Bounds on the width of the lowest band of a planar rotor in the potential −6 cos 2φ + 4 cos 3φ

A planar rotor has H = (n − g)² + V in units of its rotational constant, with V = −6 cos 2φ + 4 cos 3φ and n = −i d/dφ on functions of period 2π. A flux of g quanta threads its ring. V has a local minimum of −10.0 at φ = π; local minima of −3.09 at φ ≈ ±0.628; a local maximum of −2.00 at φ = 0; local maxima of 8.09 at φ ≈ ±1.88. Bound the width of the lowest band, Δ, which is the ground energy at g = ½ minus that at g = 0.

Bounds, including derived ones, are rounded outwards (lower ones down, upper ones up). The relative width of Δ's interval comes from the printed numbers.

Gauging g away makes ψ periodic at g = 0 and antiperiodic at g = ½. Let E₀ be the lowest periodic level, and E₊ and E₋ the lowest even and odd antiperiodic ones, so that Δ = min(E₊, E₋) − E₀. In z = cos φ, V = 16z³ − 12z² − 12z + 6. Each of these states has the sign of a known function G, so μₜ = ∫zᵗ Gψ dφ are moments of a positive measure (Handy and Bessis). Write (H − E)Gh = GR, with primes for d/dz. Then ∫GRψ = 0 for h = zᵗ is their recursion, and their Hankel minors are nonnegative.
For E₀, with G = 1 and μ₀ = 1:
  R = (z² − 1)h″ + zh′ + (16z³ − 12z² − 12z + 6 − E)h
  16μₜ₊₃ − 12μₜ₊₂ − 12μₜ₊₁ + [(t² + 6) − E]μₜ − t(t − 1)μₜ₋₂ = 0
  μ₃ = (−6 + E + 12μ₁ + 12μ₂)/16
  μ₄ = (−18 + 3E + 8μ₁ + 4Eμ₁ + 84μ₂)/64
  μ₅ = (−94 + 21E + 168μ₁ + 12Eμ₁ + 236μ₂ + 16Eμ₂)/256
  μ₂μ₄ − μ₃² = (−36 + 12E − E² + 144μ₁ − 24Eμ₁ + 72μ₂ − 12Eμ₂ − 144μ₁² − 256μ₁μ₂ + 16Eμ₁μ₂ + 192μ₂²)/256 ≥ 0
For E₊, with G = cos(φ/2) and μ₀ = 1:
  R = (z² − 1)h″ + (2z − 1)h′ + (16z³ − 12z² − 12z + 6.25 − E)h
  16μₜ₊₃ − 12μₜ₊₂ − 12μₜ₊₁ + [0.25(4t² + 4t + 25) − E]μₜ − tμₜ₋₁ − t(t − 1)μₜ₋₂ = 0
  μ₃ = (−25 + 4E + 48μ₁ + 48μ₂)/64
  μ₄ = (−59 + 12E + 12μ₁ + 16Eμ₁ + 336μ₂)/256
  μ₅ = (−349 + 84E + 740μ₁ + 48Eμ₁ + 800μ₂ + 64Eμ₂)/1024
For E₋, with G = sin(φ/2) and μ₀ = 1:
  R = (z² − 1)h″ + (2z + 1)h′ + (16z³ − 12z² − 12z + 6.25 − E)h
  16μₜ₊₃ − 12μₜ₊₂ − 12μₜ₊₁ + [0.25(4t² + 4t + 25) − E]μₜ + tμₜ₋₁ − t(t − 1)μₜ₋₂ = 0
  μ₃ = (−25 + 4E + 48μ₁ + 48μ₂)/64
  μ₄ = (−91 + 12E + 12μ₁ + 16Eμ₁ + 336μ₂)/256
  μ₅ = (−445 + 84E + 484μ₁ + 48Eμ₁ + 800μ₂ + 64Eμ₂)/1024

An h with R > 0 contradicts this, and so excludes E. For G = 1 and E = −4.2,
  h = z⁵ + z² + 1.3z + 0.46
  h′ = 5z⁴ + 2z + 1.3
  h″ = 20z³ + 2
  R = 16z⁸ − 12z⁷ − 12z⁶ + 51.2z⁵ + 8.8z⁴ − 40.24z³ − 6.92z² + 9.04z + 2.692
R is positive for −1 < z < 1, with minimum 0.039 at z ≈ −0.926. Here h changes sign at z ≈ −0.546. Kept only where h < 0, so that hR < 0, the test function is a trial state of energy below E, so E₀ < −4.2.
For G = sin(φ/2) and E = −5.4,
  h = −z⁵ + 2z³ + 2.6z² + 1.4z + 0.44
  h′ = −5z⁴ + 6z² + 5.2z + 1.4
  h″ = −20z³ + 12z + 5.2
  R = −16z⁸ + 12z⁷ + 44z⁶ − 24.05z⁵ − 37.8z⁴ + 26.34z³ + 29.81z² + 7.03z + 1.326
R is positive for −1 < z < 1. As h > 0 too, the local energy E + R/h exceeds E, and E₋ > −5.4 (Barta).
The table has the best bounds found as more moments are used, each with an exactly checked h. Diagonalization guides the search for E.

moments up to | E₀ | E₊ | E₋ | Δ | seconds
z⁴ | [−9.6, 7.8] | [−8.5, 5.8] | [−9.4, 8.1] | ≤ 15.4 | 0.09
z⁶ | [−6.5, −0.7] | [−2.0, −0.4] | [−6.3, −3.4] | ≤ 3.1 | 0.1
z⁸ | [−5.36, −4.4] | [−1.520, −1.454] | [−5.26, −4.71] | ≤ 0.65 | 0.1
z¹⁰ | [−5.07, −4.93] | [−1.497, −1.480] | [−5.039, −4.962] | ≤ 0.108 | 0.1
z¹² | [−5.007, −4.991] | [−1.48701, −1.48611] | [−5.0028, −4.9950] | ≤ 0.012 | 0.2
z¹⁶ | [−4.998765, −4.998678] | [−1.4865736, −1.4865689] | [−4.998724, −4.998685] | ≤ 0.00008 | 0.3
z²⁰ | [−4.99872198, −4.99872175] | [−1.4865711352, −1.4865711312] | [−4.998703882, −4.998703795] | [0.000017868, 0.000018185] | 0.4
z²⁴ | [−4.9987218640, −4.9987218637] | [−1.4865711334, −1.4865711332] | [−4.9987038371, −4.9987038369] | [0.0000180266, 0.0000180271] | 0.5

The last interval for Δ has a width of 2.8×10⁻⁵ times its midpoint. At g = ½ the ground state is odd about φ = 0 in this gauge, and the first excitation energy lies in [3.5121327035, 3.5121327039].

The same method gives Δ as the moment of inertia is scaled, with V and the unit of energy kept. The factors 2 and 3 were not tried, as diagonalization gives too small a Δ there.

factor | Δ
0.5 | [0.005775562, 0.005775589]
1 | [0.0000180266, 0.0000180271]